Is there a gap in a qubit chain with the moves 0111 ↔ 1100 and 1010 ↔ 1111?

Each site of an infinite chain has the states |0⟩, |1⟩, and H = Σhᵢ, where hᵢ acts on 4 consecutive sites as P₁ + P₂ + P₃, with orthogonal projectors on
P₁: 3|0111⟩ + 2|1100⟩
P₂: |1010⟩ − 2|1111⟩
P₃: the span of |0010⟩, |1110⟩
Bound Δ, the infimum of the positive spectrum over all finite defects and domain walls between zero-energy states.

All bounds are rounded outwards (lower ones down, upper ones up). The percentage width comes from the printed bounds, as does the percentage after “at least”, which is rounded down.

Up to period 3, the repeating patterns on which no term acts are 0 and 011.

Upper bounds. H maps a finite defect in such patterns only to other shapes and positions of it, and any positive level among these is at least Δ. A search of hundreds of defects for low levels gave these examples:
- …000 1001 110110… and …000 101100 011011… form a closed class, which stays in place. On it 13H = [[35,6], [6,17]]. Here the lowest level is (26 − 3√13)/13 ≤ 1.168.
- …000 1 000… cannot move. On it H = 1.
- …000 1 110110… and …000 1100 011011… form a closed class, which stays in place. On it 13H = [[22,6], [6,4]]. Here the lowest level is (13 − 3√13)/13 ≤ 0.1680.
- …000 110 011011… reaches more than 1000 shapes. Keeping 3, 10, 40, 200, 1000 of them, always adding the narrowest neighbour (widths up to 4, 8, 11, 12, 14), and minimizing ⟨H²⟩/⟨H⟩, which ignores zero modes, gives Δ ≤ 0.253, 0.11709, 0.11709, 0.11709, 0.11709.

On 5 sites, h₁+h₂ splits the strings on which it acts into connected classes:
00010 (and 4 more with this spectrum): 1
00111 01100: [[9,6], [6,4]]/13, eigenvalues 0, 1
01010 01111 11001: [[13,−26,0], [−26,97,30], [0,30,20]]/65, characteristic polynomial x(65x² − 130x + 29), eigenvalues 0, (65 − 6√65)/65, (65 + 6√65)/65
01110 11000: [[22,6], [6,4]]/13, characteristic polynomial 13x² − 26x + 4, eigenvalues (13 − 3√13)/13, (13 + 3√13)/13
10100 11110: [[1,−2], [−2,9]]/5, characteristic polynomial 5x² − 10x + 1, eigenvalues (5 − 2√5)/5, (5 + 2√5)/5
10101 11010 11111: [[1,0,−2], [0,1,−2], [−2,−2,8]]/5, eigenvalues 0, 1/5, 9/5
10111 11100: [[9,6], [6,17]]/13, characteristic polynomial 13x² − 26x + 9, eigenvalues (13 − 2√13)/13, (13 + 2√13)/13

On 7 sites, h₁+h₂+h₃+h₄ has these lowest classes:
0010101 0011010 0011111 0110011: [[78,0,−26,0], [0,13,−26,0], [−26,−26,149,30], [0,0,30,20]]/65, characteristic polynomial 325x⁴ − 1300x³ + 1317x² − 322x + 16, eigenvalues 0.0667, 0.260, 1.10, 2.57
0101010 0101111 0110100 0111001 0111110 1100001 1100110: [[26,−26,0,0,−26,0,0], [−26,97,0,30,0,0,0], [0,0,13,0,−26,0,0], [0,30,0,130,0,30,0], [−26,0,−26,0,214,0,30], [0,0,0,30,0,20,0], [0,0,0,0,30,0,20]]/65, eigenvalues 0.0837, 0.170, 0.242, 0.290, …
0101011 0110101 0111010 0111111 1100010 1100111 1101100: [[13,0,0,−26,0,0,0], [0,13,0,−26,0,0,0], [0,0,123,−26,30,0,0], [−26,−26,−26,201,0,30,0], [0,0,30,0,85,0,0], [0,0,0,30,0,65,30], [0,0,0,0,0,30,20]]/65, eigenvalues 0.0311, 0.116, 1/5, 1.03, …
1010101 1011010 1011111 1101001 1110011 1111101: [[26,0,−26,0,0,−26], [0,13,−26,0,0,0], [−26,−26,149,0,30,0], [0,0,0,13,0,−26], [0,0,30,0,85,0], [−26,0,0,−26,0,169]]/65, eigenvalues 0.0725, 0.130, 0.308, 1.16, …

Lower bounds. Let εₘ be the least nonzero level of m consecutive terms with open ends. Terms more than 3 apart commute, so their products are ≥ 0, and ‖h‖ ≤ 1. Squaring the block and adding its translates, as Knabe did, then gives Δ ≥ (mεₘ − 3²)/(m − 3), which no length below makes positive. More flexibly, a semidefinite program makes Σᵢⱼhᵢhⱼ/(m − |i − j|) − γΣhᵢ/m + Y⊗1 − 1⊗Y ≥ 0 on the block, where Y acts on the excited states of m − 1 terms, within each class of strings that they connect. Over all translates Y cancels and only distant products are missing, so H² ≥ γH and Δ ≥ γ.
m | largest matrix | εₘ ≥ | in the class of | unknowns in Y | γ | seconds
4 | 8 | 0.0311 | 0101011 | 80 | fails (≈ −0.52) | 0.05
5 | 17 | 0.0502 | 00101011 | 266 | 0.0185 | 0.3
6 | 32 | 0.0502 | 000101011 | 888 | 0.1158 | 0.8
7 | 59 | 0.0502 | 0000101011 | 3166 | 0.11658 | 7
8 | 119 | 0.0502 | 00000101011 | – | not run | 0.1
9 | 235 | 0.0502 | 000000101011 | – | not run | 0.3

What mattered at m = 6. Each version of that inequality is limited by a worst block state (uncertified), whose products at distance 0, 1, … add up to about the best γ, in units of its energy. With Y = 0 it has ≈0, 3, 59, 8, 3, 27% of its energy on successive terms (averaged over degenerate states), whereas Y forces equal shares.
version | % of its energy in the leading parts of h | products by distance | γ
Y = 0 | P₁: 77, P₂: 20, P₃: 3 | 1.000, −0.171, −0.182, −1.334, ≈0, ≈0 | none
no products beyond distance 3 | P₂: 70, P₃: 17, P₁: 13 | 1.000, −0.180, −0.588, −0.314 | none
full | P₂: 60, P₃: 30, P₁: 10 | 1.000, −1.161, 0.514, −0.250, 0.013, 0.001 | 0.1158

So 0.11658 ≤ Δ ≤ 0.11709, a width of 0.44% of the upper bound. The level ε₉ ≤ 0.0503, with ≈0, ≈0, ≈0, ≈0, 3, 47, 18, 3, 29% of its energy on successive terms (averaged over its degenerate states), lies at least 56% below Δ: the ends put it inside the bulk gap.